Order of two Bloch levels at A in a tetragonal lattice with space group P4₂/mmc

A particle in the infinite continuum has H = −∇² + V, with

V = 0.1 C₁ − 0.1 C₂
C₁ = cos x cos z − cos y cos z
C₂ = cos x cos 2z + cos y cos 2z

The coordinates are the phases bᵢ·r of the cell's reciprocal basis, so ∇² = ∂x² + ∂y² + 0.25∂z², with energies in units of ħ²b₁²/2m. Reciprocal vectors G = (h, j, l) have integer entries, and |G|² = h² + j² + 0.25l².

At Bloch vector k = (1/2, 1/2, 1/2), sector A is even under (x, y, z) → (−x, y, z) and (x, y, −z), and odd under (x, −y, z). Sector B is even under (x, y, −z), and odd under (−x, y, z) and (−x, −y, −z). Bound their lowest levels, E_A and E_B, and Δ = E_B − E_A.

Bounds are rounded outwards (lower ones down, upper ones up), and each term in a sum's upper bound is rounded up. Percentages, and bounds on Δ for this V, come from the printed numbers.

Term by term V ≥ −(0.1×2 + 0.1×2) = −0.4, and subdividing the cell proves V ≥ v = −0.201.

Sector A has symmetrized waves of kinetic energy 0.5625, 1.0625, 2.0625, …, of which eight are needed.

function | kinetic energy t | mean square
f₁ = cos(x/2) sin(y/2) cos(z/2) | 0.5625 | 1/8
f₂ = cos(x/2) sin(y/2) cos(3z/2) | 1.0625 | 1/8
f₃ = cos(3x/2) sin(y/2) cos(z/2) | 2.5625 | 1/8
f₄ = cos(x/2) sin(3y/2) cos(z/2) | 2.5625 | 1/8
f₅ = cos(3x/2) sin(y/2) cos(3z/2) | 3.0625 | 1/8
f₆ = cos(x/2) sin(3y/2) cos(3z/2) | 3.0625 | 1/8
f₇ = cos(3x/2) sin(y/2) cos(5z/2) | 4.0625 | 1/8
f₈ = cos(x/2) sin(3y/2) cos(5z/2) | 4.0625 | 1/8

C₁f₁ = (1/2) f₁ + (1/2) f₂ + (1/4) f₃ − (1/4) f₄ + (1/4) f₅ − (1/4) f₆
C₂f₁ = (1/4) f₅ + (1/4) f₆ + (1/4) f₇ + (1/4) f₈
Vf₁ = 0.05 f₁ + 0.05 f₂ + 0.025 f₃ − 0.025 f₄ − 0.05 f₆ − 0.025 f₇ − 0.025 f₈

So f₁ has energy θ = 0.5625 + 0.05 = 0.6125, and squared couplings (after normalization) w₂ = 0.05² = 0.0025, w₃ = 0.025² = 0.000625, w₄ = 0.025² = 0.000625, w₆ = 0.05² = 0.0025, w₇ = 0.025² = 0.000625 and w₈ = 0.025² = 0.000625. W = V − v is nonnegative with mean 0.251 in f₁, so Cauchy–Schwarz gives W ≥ |Wf₁⟩⟨Wf₁|/⟨f₁, Wf₁⟩ (Aronszajn). This rank-one term lifts the lowest level of −∇² + v from 0.3615 to at least E, for any E between that and the next level, 0.8615, at which Σ w/(t + v − E) ≤ 0.251²/(E − 0.3615) − 0.251. At E = 0.601 the left side is 0.0025/0.2605 + 0.00125/1.7605 + 0.0025/2.2605 + 0.00125/3.2605 ≤ 0.0096 + 0.0008 + 0.0012 + 0.0004 = 0.0120 and the right is at least 0.012, so E_A ≥ 0.601. V averages 0 in f₂, so f₁ + u f₂ has energy (0.6125 + 0.1 u + 1.0625 u²)/(1 + u²), and u = −0.11 gives E_A ≤ 0.608.

Sector B starts at t = 0.5625, 1.0625, 2.0625, …, of which eight are needed.

function | t | mean square
g₁ = sin(x/2) cos(y/2) cos(z/2) | 0.5625 | 1/8
g₂ = sin(x/2) cos(y/2) cos(3z/2) | 1.0625 | 1/8
g₃ = sin(3x/2) cos(y/2) cos(z/2) | 2.5625 | 1/8
g₄ = sin(x/2) cos(3y/2) cos(z/2) | 2.5625 | 1/8
g₅ = sin(3x/2) cos(y/2) cos(3z/2) | 3.0625 | 1/8
g₆ = sin(x/2) cos(3y/2) cos(3z/2) | 3.0625 | 1/8
g₇ = sin(3x/2) cos(y/2) cos(5z/2) | 4.0625 | 1/8
g₈ = sin(x/2) cos(3y/2) cos(5z/2) | 4.0625 | 1/8

C₁g₁ = −(1/2) g₁ − (1/2) g₂ + (1/4) g₃ − (1/4) g₄ + (1/4) g₅ − (1/4) g₆
C₂g₁ = (1/4) g₅ + (1/4) g₆ + (1/4) g₇ + (1/4) g₈
Vg₁ = −0.05 g₁ − 0.05 g₂ + 0.025 g₃ − 0.025 g₄ − 0.05 g₆ − 0.025 g₇ − 0.025 g₈

Here θ = 0.5625 − 0.05 = 0.5125, and w₂ = 0.05² = 0.0025, w₃ = 0.025² = 0.000625, w₄ = 0.025² = 0.000625, w₆ = 0.05² = 0.0025, w₇ = 0.025² = 0.000625 and w₈ = 0.025² = 0.000625. Now W has mean 0.151, and E = 0.5038 lies between 0.3615 and 0.8615. The sum is 0.0025/0.3577 + 0.00125/1.8577 + 0.0025/2.3577 + 0.00125/3.3577 ≤ 0.00699 + 0.00068 + 0.00107 + 0.00038 = 0.00912, against 0.151²/0.1423 − 0.151 ≥ 0.00923, so E_B ≥ 0.5038. V averages 0 in g₂, so g₁ + u g₂ has energy (0.5125 − 0.1 u + 1.0625 u²)/(1 + u²), and u = 0.09 gives E_B ≤ 0.5080.

So far −0.1042 ≤ Δ ≤ −0.093, which already puts B lower. Now let P project on a sector's n functions of least kinetic energy, listed above or not. Ritz's upper bound ignores the rest. Schur's lower bound keeps the couplings to them, but lowers V to −0.201 among them. Aronszajn's lowers W = V + 0.201 ≥ 0 to WP(PWP)⁻¹PW, and also bounds the second level, which Temple's inequality needs.

sector | n | Ritz (upper) | Schur | Aronszajn | Temple | (upper − best lower)/splitting | time
A | 1 | 0.613 | 0.600 | 0.601 | 0.584 | 12% | 15 ms
A | 3 | 0.6070 | 0.6049 | 0.6049 | 0.5965 | 2.1% | 27 ms
A | 7 | 0.60549 | 0.60509 | 0.60509 | 0.60270 | 0.40% | 28 ms
A | 16 | 0.60511421 | 0.60511351 | 0.60511352 | 0.60510451 | 0.00070% | 30 ms
B | 1 | 0.5125 | 0.5034 | 0.5039 | 0.4923 | 8.7% | 27 ms
B | 3 | 0.5080 | 0.5057 | 0.5057 | 0.4985 | 2.3% | 16 ms
B | 7 | 0.50628 | 0.50590 | 0.50590 | 0.50401 | 0.38% | 16 ms
B | 16 | 0.50592204 | 0.50592123 | 0.50592124 | 0.50591266 | 0.00081% | 19 ms

Hence −0.09919297 ≤ Δ ≤ −0.09919148, and B is lower. Among all the levels at this k (uncertified), E_A is shared by bands 7 and 8 and E_B is shared by bands 1 and 2.

First-order perturbation theory gives Δ = −0.1. Second order gives 0.6125 − 0.0025/0.5 − 0.00125/2 − 0.0025/2.5 − 0.00125/3.5 ≈ 0.605518 for A, which is provably too high, by about 0.41% of |Δ|. For B it gives 0.5125 − 0.0025/0.5 − 0.00125/2 − 0.0025/2.5 − 0.00125/3.5 ≈ 0.505518, which is provably too low, by about 0.41% of |Δ|.

With λV in place of V, second order predicts Δ ≈ −0.1 λ.

λ | predicted | certified Δ
−1 | 0.100 | [0.0991, 0.0992]
0.25 | −0.0250 | [−0.0250, −0.0249]
0.5 | −0.0500 | [−0.0499, −0.0498]
1 | −0.100 | [−0.0992, −0.0991]
2 | −0.200 | [−0.194, −0.193]
4 | −0.400 | [−0.359, −0.358]